Zero-point energy of HgCl₂ with the exact kinetic energy

In HgCl₂, let ρ₁ and ρ₂ be the vectors from the central Hg to the two Cl atoms, in units of 2.284 Å, and θ the angle between them. Put uᵢ = 1/|ρᵢ|, zᵢ = 1 − uᵢ and d = cos θ + 1. With the commonest isotopes and the centre of mass removed, in cm⁻¹,

H = −0.09241(∇₁² + ∇₂²) − (0.1265∇₁ + 0.1265∇₂)² + V₁ + V₂ + 0.09241(u₁² + u₂²)(103000d − 25000d²) + W,
Vᵢ = 310000zᵢ² − 437000zᵢ³ + 20000000zᵢ⁶,
W = 290z₁z₂.

The potential was fitted to B3LYP/def2-TZVPP gradients near equilibrium, except for the sixth powers, which were added to keep each Vᵢ above most of its quadratic term. The bend had its last coefficient reduced in size, to leave it one minimum. The rounded numbers define H. Bound the lowest of its levels E₀ ≤ E₁ ≤ … with zero angular momentum and no exchange symmetry imposed. All claims are about this model, not about experiment.

Bounds, including any figure marked "at least", are rounded outwards (lower ones down, upper ones up), and the coefficients of inequalities in the safe direction. Gaps and percentages come from the printed bounds.

Three steps lead to a solvable operator below H. The term with the sum of gradients is the central Hg atom's kinetic energy, which is nonnegative and is dropped. By Sturm's theorem Vᵢ ≥ 252000zᵢ². And completing squares, 290z₁z₂ ≥ −145(z₁² + z₂²).

At zero angular momentum ψ depends only on the lengths ρᵢ and on c = cos θ, and on ρ₁ρ₂ψ each −∇ᵢ² acts as −∂²/∂ρᵢ² + uᵢ²L², with L² = −∂_c(1 − c²)∂_c. What is left therefore separates, since both bonds see the same angular operator L² + 103000d − 25000d². Its lowest levels λ are at least 453.12 and 1358.41, as found in Legendre polynomials with the potential among high degrees replaced by its minimum.

Each bond is then a Kratzer problem k(−∂²/∂ρ² + λu²) + Dz², with levels D(1 − g/n²) for g = D/k and n = v + ½ + √(g + λ + ¼), v = 0, 1, …. For Hg–Cl, k = 0.09241 and D = 252000 − 145 = 251855, so g ≈ 2725410 and the lowest has n − √g ≈ 0.637306 and an energy of at least 194.33. Adding the two bonds' energies at the same λ, for quanta (v₁, v₂, angular), gives E₀ ≥ 388.66 from (0, 0, 0), E₁ ≥ 555.72 from (0, 0, 1), E₂ ≥ 693.15 from (0, 1, 0) and E₃ ≥ 693.15 from (1, 0, 0) (500 ms).

That bound on E₀ is 73.4 under the best upper bound below, or 16% of E₀. In the best trial state below (uncertified), the central atom's kinetic energy accounts for 37.6 of it, the lowered stretching curves for 33.5 and the cross terms for 0.1; the other 2.2 is gained by relaxing the state.

Now take ρ₁^1692.3 exp(−1691ρ₁) ρ₂^1692.3 exp(−1691ρ₂) (1 − cos θ)^392 times a polynomial in ρ₁, ρ₂ and cos θ. All integrals are rational multiples of its norm (3.5 s). The Ritz energy ε is an upper bound, and with E₁ ≥ 555.72 and the variance σ², Temple's lower bound is ε − σ²/(555.72 − ε), provided that the denominator is positive.

degree | functions | ε | σ² | Temple's bound | gap/E₀
0 | 1 | 463.1 | 793.0 | 454.5 | 1.9%
2 | 10 | 462.09 | 62.52 | 461.41 | 0.15%
4 | 35 | 462.0251 | 0.9198 | 462.0151 | 0.0022%
6 | 84 | 462.024512 | 0.006553 | 462.024441 | 1.5×10⁻⁵%
8 | 165 | 462.024509 | 3.112×10⁻⁵ | 462.024508 | 2.2×10⁻⁷%

So 462.024508 ≤ E₀ ≤ 462.024509 for HgCl₂. The harmonic frequencies of this H are 392.685, 338.588, 97.333 and 97.333, and half their sum, 462.9695, is too high by at least 0.94. The best state has ⟨zᵢ⟩ = 0.00137 and ⟨d⟩ = 0.0026, uncertified.

Gaps and ratios use the printed bounds unless stated. Intermediate decimals and uncertified values are each rounded from full precision, but the half sum and the gain from relaxing use the printed ones. The final lower bound is the row of degree 8.